Certifying the spin gap of a 2×5 ladder in the attractive Hubbard model

The 10 sites have one orbital each, and the 13 bonds are 1–2–3–4–5, 6–7–8–9–10, 1–6, 2–7, 3–8, 4–9 and 5–10. The Hamiltonian is H = −t Σ hᵢⱼ + U Σ nᵢ↑nᵢ↓, where hᵢⱼ = Σσ (c†ᵢσ cⱼσ + h.c.) hops along a bond. Here t = 1 and U = −4, so energies are in units of t.

For eight electrons in this finite lattice model, E(S) is the lowest energy with total spin S. Which spin lies lowest, and by how much?

Bounds are rounded outwards (lower ones down, upper ones up). Gaps and percentages come from the rounded numbers.

The one-electron levels are ±2.732, ±2, ±1, ±0.732 and 0 (twice), so eight free electrons close a shell below a gap of 0.732. Lieb's theorem for attraction gives a singlet ground state, but not the size of the gap. The table has the first four of the five possible spins.

S | multiplets | free electrons | E(S) ≤ (Lanczos vector)
0 | 13,860 | −12.93 | −22.171
1 | 20,790 | −12.20 | −20.202
2 | 8,250 | −11.20 | −17.133
3 | 1,155 | −8.46 | −11.743

The trial states suggest Δ = E(1) − E(0) ≈ 1.969, but a positive lower bound on Δ needs a lower bound on E(1) above −22.171. We minimize ⟨H⟩ over moments for which ⟨A†B⟩ is a positive semidefinite matrix, and verify the dual solution in interval arithmetic. The sector enters as ⟨A†Z⟩ = 0 for Z = Σnᵢ − 8 and the total Sᶻ − S and S⁺, which annihilate a multiplet's top state. Moments are averaged over the four permutations of the sites that preserve H. Rung 0 draws A and B from 1, cᵢσ, nᵢ, nᵢ↑nᵢ↓, cᵢ↑cᵢ↓ and the spins Sᵢ, and each later rung adds a family, all together with adjoints, spin-rotated images and i ↔ j.

rung | added | moments | seconds | E(0) ≥ | E(1) ≥ | Δ ≥ | Δ ≤
0 | – | 104 and 183 | 0.1 | −28.929 | −24.197 | −2.026 | 8.727
1 | nᵢ↓cᵢ↑ on the 10 sites | 142 and 259 | 0.2 | −23.256 | −21.629 | 0.542 | 3.054
2 | c†ⱼ↓cᵢ↑cᵢ↓ on the 13 bonds | 322 and 618 | 0.6 | −23.172 | −21.451 | 0.720 | 2.970
3 | nᵢcⱼ↑ on the 13 bonds | 623 and 1209 | 2.1 | −22.641 | −20.879 | 1.292 | 2.439
4 | c†c and cc on all 45 pairs (the D, Q and G conditions) | 1245 and 2930 | 26 | −22.515 | −20.635 | 1.536 | 2.313
5 | c†ₖ↓cᵢ↑cᵢ↓ on the 14 pairs i, k two bonds apart | 1606 and 3654 | 39 | −22.454 | −20.587 | 1.584 | 2.252
6 | nᵢcₖ↑ on the 14 pairs i, k two bonds apart | 2017 and 4476 | 52 | −22.406 | −20.550 | 1.621 | 2.204

Rung 1 is the first to prove Δ > 0, and the last bracket is 30% as wide as the expected gap. For the other spins, rung 0 without the condition on S⁺ gives E(S) ≥ −19.197 for all S ≥ 2. So the ground state is a singlet, and these bounds put every other spin at least 1.621 higher. The differences of each rung's two lower bounds, 1.627, 1.721, 1.762, 1.880, 1.867 and 1.856 from rung 1 on, are only estimates. At rung 3, a rotation-invariant mixture with only ⟨S²⟩ ≥ 2 has 623 moments and gives E(1) ≥ −22.641, a loss of 1.762. Keeping Sᶻ = 1 but dropping the condition on S⁺ gives −20.879, with no loss at these digits.

Some uncertified moments at rung 6, beside the symmetry-averaged trial states', are:

moment | S = 0, optimum | S = 0, trial | S = 1, optimum | S = 1, trial
⟨Sᶻ₁⟩ | 0.000 | 0.000 | 0.089 | 0.074
⟨Sᶻ₂⟩ | 0.000 | 0.000 | 0.106 | 0.116
⟨Sᶻ₃⟩ | 0.000 | 0.000 | 0.111 | 0.121
⟨h₁₂⟩ | 0.821 | 0.809 | 0.823 | 0.734
⟨h₁₆⟩ | 0.904 | 0.922 | 0.896 | 1.021
⟨h₂₃⟩ | 0.860 | 0.853 | 0.846 | 0.851
⟨h₂₇⟩ | 0.553 | 0.536 | 0.646 | 0.750
⟨h₃₈⟩ | 0.658 | 0.627 | 0.701 | 0.699
electrons per orbital at −1.000 | 1.529 | 1.509 | 1.506 | 1.555
electrons per orbital at −0.732 | 1.399 | 1.381 | 1.272 | 1.205
electrons per orbital at 0.000 | 0.425 | 0.434 | 0.537 | 0.550
electrons per orbital at 0.732 | 0.222 | 0.239 | 0.157 | 0.127

For other values of U the first rungs give these lower bounds on Δ.

U | E(0) ≤ | E(1) ≤ | difference | rung 1 | rung 2 | rung 3
−8 | −35.649 | −30.652 | 4.997 | 2.884 | 3.196 | 4.050
−2 | −16.836 | −15.739 | 1.097 | 0.342 | 0.418 | 0.726
1 | −11.451 | −10.835 | 0.616 | 0.277 | 0.296 | 0.370
2 | −10.250 | −9.739 | 0.511 | −0.244 | −0.211 | −0.066
4 | −8.541 | −8.202 | 0.339 | −1.088 | −1.025 | −0.718
8 | −6.828 | −6.652 | 0.176 | −1.937 | −1.854 | −1.216
16 | −5.651 | −5.579 | 0.072 | −2.436 | −2.371 | −1.322